Three-photon Rabi model with a Kerr term: can a converged truncation be trusted?

A doublet (σz = ±1, σ₊ = σ₋† = |↑⟩⟨↓|) couples to an untruncated oscillator a. In units of a's quantum,
H = a†a + 1.5σz + 0.001125a†²a² + 0.03(a³ + a†³)(σ₊ + σ₋).
Among the states that H connects to |2,↓⟩ (two quanta), the lowest level seems to settle when a few are kept. Is that plateau the sector's ground energy?

Bounds are rounded outwards (lower ones down, upper ones up). Gaps and percentages come from the printed numbers, and the percentage for the plateau is rounded up.

a³σ₊ annihilates |2,↓⟩, and a†³σ₊ and a†³σ₋ alternately generate |2,↓⟩, |5,↑⟩, |8,↓⟩, |11,↑⟩, |14,↓⟩, …. In this chain d(n) = ⟨n|H|n⟩ and β(n) = ⟨n−1|H|n⟩², counting sites from 0.
|6j+2,↓⟩: d(2j) = (6j+2) − 1.5 + 0.001125(6j+2)(6j+1) = 0.0405j² + 6.02025j + 0.50225, β(2j) = 0.0009(6j+2)(6j+1)(6j).
|6j+5,↑⟩: d(2j+1) = (6j+5) + 1.5 + 0.001125(6j+5)(6j+4) = 0.0405j² + 6.06075j + 6.5225, β(2j+1) = 0.0009(6j+5)(6j+4)(6j+3).
Thus d = 0.50225, 6.5225, 6.563, 12.62375, 12.70475, 18.806, 18.9275, 25.06925, … and β = 0, 0.054, 0.3024, 0.891, 1.9656, 3.672, 6.156, 9.5634, ….

Cut after sites 1, 2, 3, 4, 6 and 8, the chain gives the upper bounds 0.49329360, 0.49321909, 0.49321817, 0.49321816, 0.49321816 and 0.49321816.

Further along, a flat wave of alternating sign has about this energy:
n | (d(n) + d(n+1))/2 | β(n+1) | β(n+2) | mean d minus both √β
2 | 9.593375 | 0.891 | 1.9656 | 7.25
4 | 15.755375 | 3.672 | 6.156 | 11.4
10 | 34.727375 | 35.343 | 45.5544 | 22.0
20 | 67.967375 | 235.872 | 270.6264 | 36.2
40 | 140.522375 | 1715.85 | 1843.4304 | 56.2
100 | 406.787375 | 25284.744 | 26040.7224 | 86.4
200 | 1012.562375 | 198313.434 | 201283.1424 | 119
400 | 2831.612375 | 1570802.814 | 1582573.9824 | 320

For any weight q > 0, a link can lower the energy by at most qψ(n)² + (β/q)ψ(n−1)², by a completed square. So H ≥ diag R, with R(n) = d(n) − q(n) − β(n+1)/q(n+1) and q(0) = 0. The weights q(2j) = 0.001(6j+2)(6j+1) and q(2j+1) = 0.001(6j+5)(6j+4) give, for n ≥ 1,
R(2j) = 0.0405j² + 6.02025j + 0.50225 − 0.001(6j+2)(6j+1) − 0.9(6j+3) = 0.0045j² + 0.60225j − 2.19975,
R(2j+1) = 0.0405j² + 6.06075j + 6.5225 − 0.001(6j+5)(6j+4) − 0.9(6j+6) = 0.0045j² + 0.60675j + 1.1025.
So the lowest energy is E ≥ R(0) = −2.19775.

Now keep up to 10 sites exact. Beyond site 9, R(n) ≥ R(10) = 0.924 ≥ x = 0.4932, so there the pivots of H − x, eliminated inwards by p(n) = d(n) − x − β(n+1)/p(n+1), are at least q(n). From q(10) = 0.992, rounding down:
p(9): 30.9203 − 26.784/0.992 → 3.9203
p(8): 24.73805 − 19.7316/3.9203 → 19.70486
p(7): 24.57605 − 14.04/19.70486 → 23.86353
p(6): 18.4343 − 9.5634/23.86353 → 18.03354
p(5): 18.3128 − 6.156/18.03354 → 17.97143
p(4): 12.21155 − 3.672/17.97143 → 12.00722
p(3): 12.13055 − 1.9656/12.00722 → 11.96684
p(2): 6.0698 − 0.891/11.96684 → 5.99534
p(1): 6.0293 − 0.3024/5.99534 → 5.97886
p(0): 0.00905 − 0.054/5.97886 → 0.00001
All are positive, so E ≥ 0.4932. Each row below is a separate certificate, whose pivots keep more digits than the worked ones. With S = d(0) − E ≈ 0.00903:
last site kept | lower (pivots) | upper (chain cut there) | gap/S | time
1 | −1.60 (tail) | 0.50 | 233 | 5 ms
2 | −1.58 | 0.50 | 230 | 6 ms
4 | −0.95 | 0.50 | 161 | 4 ms
5 | −0.36 (tail) | 0.50 | 95 | 6 ms
7 | 0.28 (tail) | 0.50 | 24 | 8 ms
9 | 0.4932181515 | 0.4932181516 | 1.1e-8 | 6 ms
(tail): set by the least R further out.

So the plateau is the lowest level, to within 0.00010% of S. The last trial state peaks on site 0, |2,↓⟩, with ⟨a†a⟩ ≈ 2.00 and ⟨σz⟩ ≈ −0.997 (uncertified). The first bound is short by 29800% of S.